First hole band in a continuum model of alternately twisted trilayer WSe₂ at 3.7°

Take a moiré period of 5.1 nm and a mass of 0.43 mₑ, rounded so that a wave p = (h, j), in reciprocal vectors 60° apart, costs 179|p|² = 179(h² + hj + j²) meV. Summing over g = (1, 0), (−1, 1), (0, −1), and with illustrative couplings, one valley's holes see −16 Σ cos(g·r + 75°) in layer 1, −32 Σ cos(g·r − 75°) in layer 2 and −16 Σ cos(g·r + 75°) in layer 3. Tunnelling out of layer 2 multiplies by −18 Σ exp(iq·r), over q = (−1/3, −1/3), (2/3, −1/3), (−1/3, 2/3). Bloch vector k has p = k + G + K in layers 1 and 3 and k + G − K in layer 2, with K = (1/3, 1/3). G is any reciprocal vector. With bands E₁(k) ≤ E₂(k) ≤ …, bound the first one's width W and the gap Δ = min E₂ − max E₁, and test whether the band is topological.

Bounds not marked as approximate are rounded outwards (lower ones down, upper ones up), scaled squared distances up and margins down. Percentages and bounds on W and Δ come from the printed numbers.

The potential is at least −67.9 and the tunnelling at most 76.4 in norm, so H ≥ 179|p|² − 144.3. Using that on the waves beyond a cutoff, in the Schur complement, gives a lower matrix to set against Ritz's. At Γ and ±K, combine each wave with its turns by 120°, which takes (1, 0) to (−1, 1), and by 240°, weighted by 1, ωᵐ and ω²ᵐ, with ω = exp(2πi/3). H conserves this rotation index m, and the waves with |p|² ≤ 1/3 give these small matrices:

k | m | layer: diagonal entry | size of coupling | lowest level ≤ | with more waves
Γ | 0 | 1: 179/3 − 16 cos 75° ≈ 55.53; 2: 179/3 − 32 cos 75° ≈ 51.38; 3: 179/3 − 16 cos 75° ≈ 55.53 | 36, 36 | 2.6 | [−2.5, −2.4]
Γ | 1 | 1: 179/3 − 16 cos 195° ≈ 75.12; 2: 179/3 − 32 cos 195° ≈ 90.58; 3: 179/3 − 16 cos 195° ≈ 75.12 | 18, 18 | 56.3 | [43.7, 43.8]
Γ | 2 | 1: 179/3 − 16 cos 315° ≈ 48.35; 2: 179/3 − 32 cos 315° ≈ 37.04; 3: 179/3 − 16 cos 315° ≈ 48.35 | 18, 18 | 16.7 | [14.8, 14.9]
K | 0 | 1: 179/3 − 16 cos 75° ≈ 55.53; 2: 0; 3: 179/3 − 16 cos 75° ≈ 55.53 | 18√3, 18√3 | −24.3 | [−32.0, −31.9]
K | 1 | 1: 179/3 − 16 cos 315° ≈ 48.35; 3: 179/3 − 16 cos 315° ≈ 48.35 | 0 | 48.4 | [38.9, 39.0]
K | 2 | 1: 179/3 − 16 cos 195° ≈ 75.12; 3: 179/3 − 16 cos 195° ≈ 75.12 | 0 | 75.2 | [59.2, 59.3]
−K | 0 | 1: 0; 2: 179/3 − 32 cos 75° ≈ 51.38; 3: 0 | 18√3, 18√3 | −25.3 | [−29.4, −29.3]
−K | 1 | 2: 179/3 − 32 cos 315° ≈ 37.04 | – | 37.1 | [25.7, 25.8]
−K | 2 | 2: 179/3 − 32 cos 195° ≈ 90.58 | – | 90.6 | [68.1, 68.2]

In the whole zone |k| ≤ 1/√3, and one lower matrix serves for all levels below 40 if the omitted waves lie higher:

waves | omitted waves at least | upper − lower for E₁ and E₂ at the corners
36 | 179(√(13/3) − 1/√3)² − 144.3 ≈ 261 | up to about 0.38
63 | 179(√(19/3) − 1/√3)² − 144.3 ≈ 529 | up to about 0.0071

The rotations and a mirror with complex conjugation leave 1/6 of the zone, a triangle with corners Γ = (0, 0), K′ = (2/3, −1/3) and K = (1/3, 1/3) (K′ is equivalent to −K). Cut it into cells, and let μ ≤ E₁ be the lower matrix's least eigenvalue. For any point c, μ − 179|k − c|² is concave in k, so its least value at the corners bounds the whole cell. With rounded entries, four triangles give E₁ ≥ −38.9:

corners | μ there | c | 179 × squared distance to c | least difference
Γ, (1/3, −1/6), (1/6, 1/6) | −2.5, −21.0, −22.5 | (0.24, 0.02) | 11.3, 4.7, 2.9 | −25.7
(1/6, 1/6), (1/3, −1/6), K | −22.5, −21.0, −32.0 | (0.33, 0.14) | 4.2, 16.7, 6.9 | −38.9
(1/3, −1/6), (1/2, 0), K | −21.0, −27.6, −32.0 | (0.33, 0.14) | 16.7, 4.5, 6.9 | −38.9
(1/3, −1/6), K′, (1/2, 0) | −21.0, −29.4, −27.6 | (0.59, −0.19) | 10.9, 2.8, 4.9 | −32.5

From above, freeze each cell's lowest state at its centre. Its energy is convex in k, so the corners prove E₁ ≤ 3.7:

corners | frozen state's energy there
Γ, (1/6, −1/12), (1/6, 1/6) | 3.7, −6.1, −16.8
(1/6, −1/12), (1/3, −1/6), (1/6, 1/6) | −8.3, −16.4, −13.1
(1/6, 1/6), (1/3, −1/6), K | −21.2, −4.1, −25.9
(1/3, −1/6), K′, K | −16.0, −17.0, −6.3

E₂ is bounded from below like E₁, after adding to the lower matrix a large multiple of the projector on the centre's lowest state, which has rank one. Conversely, E₁ ≤ −31.956 at K, E₁ ≥ −2.435 at Γ and E₂ ≤ −2.010 at K′, so Δ ≤ 0.425 and W ≥ 29.521. The slack is the distance to that, as a share of it. Now bisect the worst cell repeatedly, each half keeping its parent's bound if that is better. Here the corner values and distances aren't rounded.

triangles, at most | min E₁ ≥ | max E₁ ≤ | min E₂ ≥ | W ≤ | slack | time
4 | −38.4 | 3.7 | −2.1 | 42.1 | 43% | 0.1 s
16 | −32.010 | −2.430 | −2.014 | 29.580 | 0.20% | 0.4 s

So 29.521 ≤ W ≤ 29.580 and 0.416 ≤ Δ ≤ 0.425 meV. The band is isolated, with Δ/W ≥ 0.014, and has m = 0, 0 and 0 at Γ, K and −K. Up to sign, their sum is the Chern number modulo 3, so that is a multiple of 3, perhaps zero.

As the tunnelling varies from its 18 meV, these are the lowest state's m and the least margin by which it lies below the next:

tunnelling | Γ | K | −K
2 | 2, by 13 | 0, by 55 | 0, by 0.46
5 | 2, by 6.5 | 0, by 56 | 0, by 2.8
12 | 0, by 6.8 | 0, by 63 | 0, by 14
30 | 0, by 36 | 0, by 87 | 0, by 58

So bands 1 and 2 touch at Γ between 5 and 12.